A stack of three layers of electrons and holes

Fermions with the Coulomb interaction fill parallel planes, each with density 1/(πr_s²) and a neutralizing background in that plane, with no tunnelling. In Hartree units, we bound the ground-state energy per particle, ε, for d = 1.5, 4 and 10.

Layer | Height z | Charge | r_s | Flavours | Mass
1 | 0 | −1 | 5 | 4 | 1
2 | d | −1 | 4 | 2 | 1
3 | 2d | 1 | 4 | 2 | 5

Bounds on ε are rounded outwards (lower ones down, upper ones up). Gaps and the trial's gain come from the printed numbers.

A layer with ν flavours has kinetic energy at least t = 1/(ν m r_s²), and its Fermi sea has the exchange energy −8/(3π√ν r_s). From above, each layer is independently a sea, a polarized sea or a crystal (a polarized determinant of Gaussians on a triangular lattice). Let x be its share of the particles.

Layer | Share x | t | Exchange | Best state | Kinetic | Potential
1 | 16/66 | 0.01000 | −0.0849 | crystal | 0.0504 | −0.1833
2 | 25/66 | 0.03125 | −0.150 | crystal | 0.0787 | −0.2292
3 | 25/66 | 0.00625 | −0.150 | crystal | 0.0296 | −0.2532
So Σxt = 0.01663 and ε ≤ −0.173.

From below (Onsager, Lieb–Narnhofer), smear each charge of layer i, and its background, over a ball of radius Rᵢ, and let zᵢⱼ be the layers' distances. By Newton's theorem that can only lower repulsion, and leaves attraction alone if Rᵢ + Rⱼ ≤ zᵢⱼ. The smeared energy is positive, once the self-energies 3x/(5R) are added. A sheet's potential is −2πn|z|, so unsmearing the backgrounds costs xᵢ⟨|zᵢⱼ + h − h′| − zᵢⱼ⟩/r_s,j² for each ordered pair of layers, h and h′ being heights in their balls. Within a layer that's 18xR/(35r_s²). For hollow shells 3/5 and 18/35 become 1/2 and 2/3.

d = 1.5 | 1 | 2 | 3
R | 2.26 | 0.76 | 0.74
R/r_s | 0.45 | 0.19 | 0.19
self-energy | 0.06436 | 0.29904 | 0.30713
own background | 0.01127 | 0.00925 | 0.00901
Opposite charges about touch for 1–3 (2.26 + 0.74 ≤ 3) and 2–3 (0.76 + 0.74 ≤ 1.5). The overlap 1–2 (2.26 + 0.76 > 1.5) costs 0.00183. So ε ≥ 0.01663 − 0.67053 − 0.02953 − 0.00183, which certifies −0.686.

d = 4 | 1 | 2 | 3
R | 4.68 | 1.99 | 2.01
R/r_s | 0.94 | 0.50 | 0.50
self-energy | 0.03108 | 0.11421 | 0.11307
own background | 0.02334 | 0.02423 | 0.02447
Opposite charges about touch for 2–3 (1.99 + 2.01 ≤ 4). The overlap 1–2 (4.68 + 1.99 > 4) costs 0.00124. So ε ≥ 0.01663 − 0.25836 − 0.07204 − 0.00124, which certifies −0.316.

d = 10 | 1 | 2 | 3
R | 5.4 | 4.3 | 4.3
R/r_s | 1.1 | 1.1 | 1.1
self-energy | 0.02694 | 0.05285 | 0.05285
own background | 0.02693 | 0.05235 | 0.05235
No two layers' balls overlap. So ε ≥ 0.01663 − 0.13264 − 0.13163, which certifies −0.248.

ε ≥ | d = 1.5 | d = 4 | d = 10
equal shells | −0.679 (R = 0.75) | −0.310 (R = 2) | −0.260 (R = 3.6)
unequal shells | −0.586 | −0.295 | −0.259
unequal balls | −0.686 | −0.316 | −0.248
best gap/0.190, the trial's gain over Σxt | 217% | 64% | 39%